Second-order bounds on the electric field gradient at N in nitrogen trifluoride

Nitrogen trifluoride, NF₃, has three equal bonds from N, spaced evenly about the z axis at the polar angle ∠FNz, one of them in the yz plane. It has N–F = 1.37 Å and ∠FNz = 64°. Ĥ is the Coulomb Hamiltonian of 8 electrons (26 more are frozen) in 7 orbitals: 5e⁴ 1a₂² 6a₁² of Hartree–Fock (RHF) in cc-pVDZ, and the span of their 3 most occupied MP2 natural virtuals. Its rounded integrals define a finite-basis problem, not the continuum one. Energies are in Eh, with totals counted from E(RHF) = −352.552 Eh. The Fock levels are 5e −0.680 (98% on F), 1a₂ −0.679 (100% on F), 6a₁ −0.555 (52% on N), 6e 0.539 and 7a₁ 0.543 (52% on F). Percentages are uncertified weights of orbitals on sets of like atoms and, below, of vectors in excitations i → a of the RHF determinant (only the largest are listed).

ψ is the lowest of 254 ¹A′ states (in Cs), and A is the electric field gradient at N, Σq(3z² − r²)/r⁵ over all other charges q, about that nucleus (in a.u.). Operators are projected on these states. Enclose ⟨A⟩ in ψ with a width quadratic in the error of the trial states φ: configuration interaction truncated by excitation rank. A sharp floor under the second level may be used. Bounds are rounded outwards. Widths are taken from the printed bounds; other table entries, intermediate steps and diagnostics use unrounded values.

As exceptions, shares of the width and ratios quoted in the text come from the printed numbers. The bound s on the sine of φ's angle to ψ is rounded up.

The one-electron matrix of A has the rounded eigenvalues −1.857, −0.043, 0.015 (×2), 0.024, 0.668 (×2), and the nuclei and frozen electrons add 0.248. Filling the unrounded ones from either end with 4 pairs gives A₋ = −3.5 ≤ A ≤ A₊ = 3. The second ¹A′ level (95% 6a₁ → 7a₁), rounded down, is β = 0.649. A verified Cholesky factorization of Ĥ − β plus a rank-one term proves that only ψ lies below it (this step needs the whole matrix, and is not timed below). Let E and a be the means in φ, r = (Ĥ − E)φ, σ = ‖r‖ and f = (A − a)φ. By Temple and Eckart, the sine of φ's angle to ψ is at most s = σ/√(σ² + (β − E)²).

For x ⊥ φ, subtracting [Ĥ, |x⟩⟨φ| − |φ⟩⟨x|] from A leaves ⟨A⟩ unchanged since ψ is an eigenstate (the hypervirial theorem). In φ, the mean becomes a′ = a − 2⟨r, x⟩ and the spread ρ = ‖f − Kx‖, where K is Ĥ − E projected off φ. Splitting ψ along and across φ then puts ⟨A⟩ between a′ ∓ 2sρ + s²(A∓ − a′ ∓ 2σ‖x‖), and solving Kx ≈ f removes the term linear in s.

CISDT has E = −0.0315 and σ = 0.03246, so s = 0.03246/√(0.03246² + 0.6805²) ≈ 0.0477. It has a = −1.7116, ‖f‖ = 1.287 and ⟨r, f⟩ = 2.76×10⁻⁵. On f, K has mean 0.69888 and root mean square 0.71197, so the best multiple is x = (0.69888/0.71197²) f = 1.38 f, with ρ = 1.287×√(1 − (0.69888/0.71197)²) ≈ 0.246. With x minimizing ρ among m vectors f, Kf, …:
m | ms | ρ | ‖x‖ | a′ | 2sρ | lower | upper
0 | – | 1.29 | 0 | −1.7116 | 0.123 | −1.84 | −1.57
1 | 0.4 | 0.246 | 1.78 | −1.7116 | 0.0234 | −1.740 | −1.677
2 | 1 | 0.0765 | 1.86 | −1.7101 | 0.00729 | −1.722 | −1.691
4 | 2 | 0.0117 | 1.87 | −1.7106 | 0.00112 | −1.717 | −1.698
8 | 3 | 0.000657 | 1.87 | −1.7106 | 6.26×10⁻⁵ | −1.715 | −1.699

At m = 4 the bounds are −1.7106 − 0.00112 − 0.00227×(1.789 + 0.12) and −1.7106 + 0.00112 + 0.00227×(4.711 + 0.12). The two terms in ρ are then 12% of the width, against 91% at m = 0. The last x is 93% 6a₁ → 7a₁ and 4.8% 5e → 6e, and its largest contributions to a′ − a are 0.00018 (5e² 1a₂ 6a₁ → 6e² 7a₁²), 0.00015 (5e 1a₂ 6a₁² → 6e³ 7a₁) and 0.00012 (5e² 1a₂ 6a₁ → 6e³ 7a₁).

Diagonalization gives −1.710454, from which these errors are counted. Each row uses the first m within 15% of its best width, and the last column divides its width by 0.0443, the distance from RHF's −1.7548 to the uncertified true −1.7105 (A₋ or A₊ marks a bound no better than that):
φ | dimension | σ | s | error of a | of the last a′ | width at m = 0 | m used | lower | upper | relative width
RHF | 1 | 0.242 | 0.350 | −0.044 | −0.0056 | 2.7 | 2 | −2.2 | −0.9 | 29
CISD | 49 | 0.0391 | 0.0575 | −0.0014 | −0.00017 | 0.33 | 4 | −1.719 | −1.693 | 0.59
CISDT | 131 | 0.0325 | 0.0477 | −0.0011 | −0.00012 | 0.27 | 4 | −1.717 | −1.698 | 0.43
CISDTQ | 218 | 0.00261 | 0.00384 | 9.9×10⁻⁶ | −5.9×10⁻⁷ | 0.021 | 8 | −1.71049 | −1.71038 | 0.0025
CISDTQ5 | 248 | 0.00146 | 0.00215 | −2.2×10⁻⁶ | −1.8×10⁻⁷ | 0.012 | 8 | −1.710464 | −1.710430 | 0.00077

From CISD to CISDTQ5, s falls 27-fold, the plain width 28-fold and the corrected one 760-fold. The RHF value, −1.7548158, is first excluded by CISD, and CISDTQ5 proves that correlation in this space raises ⟨A⟩ by 0.044351 to 0.044386 a.u. ⟨A⟩ is negative, as RHF is the first to prove. Of the uncertified shift, 0.0443, changes of occupation (chiefly 5e −0.021, 1a₂ −0.007, 6a₁ −0.007, 6e +0.021 and 7a₁ +0.014) supply 0.0088. The other 0.0355 is off-diagonal, A_pq times the density matrix, with its largest terms from 6a₁–7a₁ (2×0.886×0.0282 ≈ 0.050) and 5e–6e (4×0.165×(−0.0218) ≈ −0.014).

Changing N–F from 1.37 Å, with new orbitals, CISDTQ5 gives:
N–F | RHF | range | s | m | ρ | a′ | lower | upper
1.20 Å | −2.058 | [−3.14, 2.44] | 0.00090 | 8 | 0.00014 | −2.0407668 | −2.0407680 | −2.0407629
1.60 Å | −1.291 | [−4.81, 4.48] | 0.011 | 8 | 0.0029 | −1.1458 | −1.1463 | −1.1450
1.80 Å | −1.018 | [−5.6, 5.5] | 0.088 | 8 | 0.0081 | −0.516 | −0.559 | −0.466
2.20 Å | −1.232 | [−5.6, 5.3] | 0.67 | 4 | 0.21 | −0.2 | −3.6 | 3.2

So ⟨A⟩ rises at each step up to 1.80 Å.